Weighted clusters for a compass-type model on the J₁–J₂ kagome lattice, K = (−1, −1)

Spins 1/2 with Pauli matrices σ = (X, Y, Z) sit on the infinite J₁–J₂ kagome lattice. Its 2D cell has three sites (A1 to A3), and A2(−1,1) is A2 shifted by (−1,1) cells. Each cell's twelve bonds form two symmetry classes:
class 1, K₁ = −1: x-bonds A1–A2(−1,1), A1–A3(0,1), A2–A3(1,0); y-bonds A1–A2, A1–A3, A2–A3 (first neighbours, making a connected net)
class 2, K₂ = −1: x-bonds A1–A2(0,1), A1–A3(1,0), A2–A3(1,−1); y-bonds A1–A2(−1,0), A1–A3(−1,1), A2–A3(0,1) (second neighbours, making separate nets)
H = Σ K σᵞᵢσᵞⱼ counts each bond once. Here γ is the bond's own axis. Bound the ground-state energy per site, e.

Bounds are rounded outwards (lower ones down, upper ones up). Unless stated otherwise, gaps and percentages come from the printed numbers.

Let k₁, k₂ be the means of ⟨σᵞσᵞ⟩ over each class. Then e = −2k₁ − 2k₂. A symmetry that permutes the bonds' axes permutes X, Y and Z with them, by a rotation that includes time reversal if the permutation is odd. A site's half of its bonds splits by axis into anticommuting sums, with norms (2, 2) at A1. Their squares add, so e ≥ −√(2² + 2²) ≥ −2.8285.

Any state bounds e from above. These repeat a unit along the given cell vectors, perhaps with commuting or disjoint gates on top, so that interval arithmetic can evaluate them on the infinite lattice.
optimized unit | repeated by | e ≤
three unentangled spins | (1,0) (0,1) | −2 + 10⁻⁶
three spins with 12 commuting gates exp(−iθSᶻSᶻ), one a bond, in local axes | (1,0) (0,1) | −2.1407
one 15-site cluster | (2,−3) (1,1) | −2.0899
one 15-site cluster joined by three 4-site and one 3-site gate | (2,−3) (1,1) | −2.1259

For Anderson's cluster bound, spread one cell's total couplings, −6 for k₁ and −6 for k₂, over the matching terms in a cluster, to make an operator W. Averaged over its symmetry copies, ⟨W⟩ = 3e in the ground state, so e ≥ λ/3 for its lowest eigenvalue λ. The weights can be tuned, and other terms added with weights that cancel over equivalent places, since neither changes that average. These are six of 49 clusters tried with tuned weights, each the best trade-off of bound and simplicity in its size range, except IV, picked as a weaker contrast:
I, A1 with four of its eight neighbours: A1, A2, A2(−1,1), A3(1,0), A3(−1,1)
II, A1 with six of its eight neighbours: A1, A2, A2(−1,1), A3(1,0), A3(−1,1), A2(−1,0), A2(0,1)
III, A1 with its eight neighbours: A1, A2, A2(−1,1), A3, A3(0,1), A2(−1,0), A2(0,1), A3(1,0), A3(−1,1)
IV, a class-1 triangle with six of its twelve neighbours: A1, A3(0,1), A2(−1,1), A2, A1(0,1), A3(−1,1), A3, A2(0,1), A1(−1,1)
V, A1 with its eight neighbours and two further sites: A1, A2, A2(−1,1), A3, A3(0,1), A2(−1,0), A2(0,1), A3(1,0), A3(−1,1), A1(1,−1), A1(−1,1)
VI, a class-2 triangle with nine of its 15 neighbours: A1, A2(0,1), A3(1,0), A2, A1(1,0), A3(0,1), A1(1,−1), A2(−1,1), A3(1,1), A3, A1(0,1), A2(1,0)

The table has certified lower bounds on e, with the number of free weights in brackets. The gap is from a row's best bound to the best trial state's energy, relative to that energy's magnitude, 2.1407.
cluster | sites | bonds by class | equal weights | tuned weights | added pair terms | added four-site terms | gap | seconds
I | 5 | 4+2 | −2.6818 | −2.6107 (1) | −2.5488 (3) | none free | 19% | <0.1
II | 7 | 4+6 | −2.8904 | −2.4440 (3) | −2.3813 (11) | none free | 11% | 0.3
III | 9 | 10+8 | −2.5282 | −2.3752 (7) | −2.2633 (31) | not run | 5.7% | 2
IV | 9 | 12+6 | −2.7087 | −2.4405 (4) | −2.3014 (15) | not run | 7.5% | 0.6
V | 11 | 14+10 | −2.5141 | −2.3304 (10) | −2.2341 (55) | not run | 4.4% | 21
VI | 12 | 18+12 | −2.3999 | −2.3298 (3) | −2.2811 (11) | not run | 6.6% | 4
On V, tuned weights close 49% of the gap from −2.5141 and added pair terms 26%.

Number the sites of V from 1 to 11. Each row's terms share its weight evenly.
for | terms | equal weight | mean in a ground state of that W | tuned weight
k₁ | 1–2, 1–3 | −6/7 | 0.531 | −1.7
k₁ | 1–4, 1–5 | −6/7 | 0.588 | −1.7
k₁ | 2–4, 3–5 | −6/7 | 0.624 | −0.2
k₁ | 2–8, 3–9 | −6/7 | 0.663 | −0.9
k₁ | 2–10, 3–11 | −6/7 | 0.602 | −1.1
k₁ | 4–6, 5–7 | −6/7 | 0.286 | −0.6
k₁ | 8–10, 9–11 | −6/7 | 0.800 | 0.2
k₂ | 1–6, 1–7 | −1.2 | 0.675 | −2.3
k₂ | 1–8, 1–9 | −1.2 | 0.688 | −1.9
k₂ | 2–5, 3–4 | −1.2 | 0.502 | −1.7
k₂ | 4–10, 5–11 | −1.2 | 0.550 | −0.8
k₂ | 6–9, 7–8 | −1.2 | 0.948 | 0.7
Equal weights let k₁ be 0.286 on 4–6 but 0.800 on the equivalent 8–10. Tuning gives these two terms the weights −0.30 and 0.10, and both means become 0.559 in a mixture of the tuned W's lowest states. With these rounded weights, interval Cholesky factorization proves W ≥ −6.9936, so e ≥ −2.3312. The table's −2.3304 comes from a separate certificate, with the weights tuned to seven decimals.

That optimum still tells apart operators that the lattice makes equivalent. Added terms equalize the sets (a), (b) and (c) in turn, each the best of up to four tried, using 13 of the 45 further free weights.
set | added terms | mean just before its turn | weight
(a) | X₁X₂, Y₁Y₃ | 0.428 | −0.5
(a) | X₁X₄, Y₁Y₅ | 0.493 | −0.2
(a) | X₂X₄, Y₃Y₅ | 0.391 | 0
(a) | X₃X₉, Y₂Y₈ | −0.294 | 0
(a) | X₃X₁₁, Y₂Y₁₀ | 0.707 | 0.2
(a) | X₅X₇, Y₄Y₆ | 0.655 | 0.7
(a) | X₉X₁₁, Y₈Y₁₀ | −0.284 | −0.2
(b) | X₂X₇, Y₃Y₆ | 0.510 | 0
(b) | X₃X₆, Y₂Y₇ | 0.538 | 0
(b) | X₄X₉, Y₅Y₈ | 0.466 | −0.5
(b) | X₅X₈, Y₄Y₉ | 0.583 | 0.5
(c) | X₁X₁₀, Y₁Y₁₁ | 0.476 | −0.3
(c) | X₁X₁₁, Y₁Y₁₀ | 0.476 | −0.3
(c) | X₂X₆, Y₃Y₇ | 0.498 | −0.1
(c) | X₃X₇, Y₂Y₆ | 0.566 | 0.6
(c) | X₄X₅, Y₄Y₅ | 0.492 | 0.1
The twelve earlier weights are now −2, −2.8, −0.1, −0.1, −0.5, −0.6, 0.1, −3.1, −2.3, −0.5, −0.5, 0.4. With this rounding, W ≥ −6.7644, so e ≥ −2.2548, a gain of 0.0764. With unrounded weights, the three steps bring 73.4%, 14.4% and 12.2% of the gain. The table's −2.2341 comes from a separate certificate, with all 55 free weights tuned to seven decimals.

The best lower bound is the table's entry for V with added pair terms, whose certificate isn't printed. So −2.2341 ≤ e ≤ −2.1407, which is 0.1407 to 0.2341 below the unentangled state's −2. Diagonalizing 12 sites with periods (2,0) (0,2) gives an uncertified −2.2159.
uncertified mean | optimum of cluster V | best trial state | difference × coefficient in e
k₁ | 0.5540 | 0.5353 | 0.0374
k₂ | 0.5630 | 0.5350 | 0.0560
The last column adds up to 0.0934, which is cluster V's gap.

Retuning cluster V, without added terms, at other values of K₂ gives these bounds, beside its uncertified means:
K₂ | e ≥ | k₁ | k₂
−1.75 | −3.2536 | 0.54 | 0.62
−1.5 | −2.9436 | 0.54 | 0.62
−1.25 | −2.6355 | 0.55 | 0.61
−0.75 | −2.0303 | 0.57 | 0.59
−0.5 | −1.7389 | 0.58 | 0.57
0 | −1.2324 | 0.62 | −0.05
Used as a trial state at another K₂, the original ground state has energy e + (2k₂)(K₂ + 1), which can't be below that row's bound. Since e ≤ −2.1407, K₂ = 0 gives k₂ ≥ (−1.2324 + 2.1407)/2 ≥ 0.454 and K₂ = −1.75 gives k₂ ≤ (−3.2536 + 2.1407)/(−1.5) ≤ 0.742.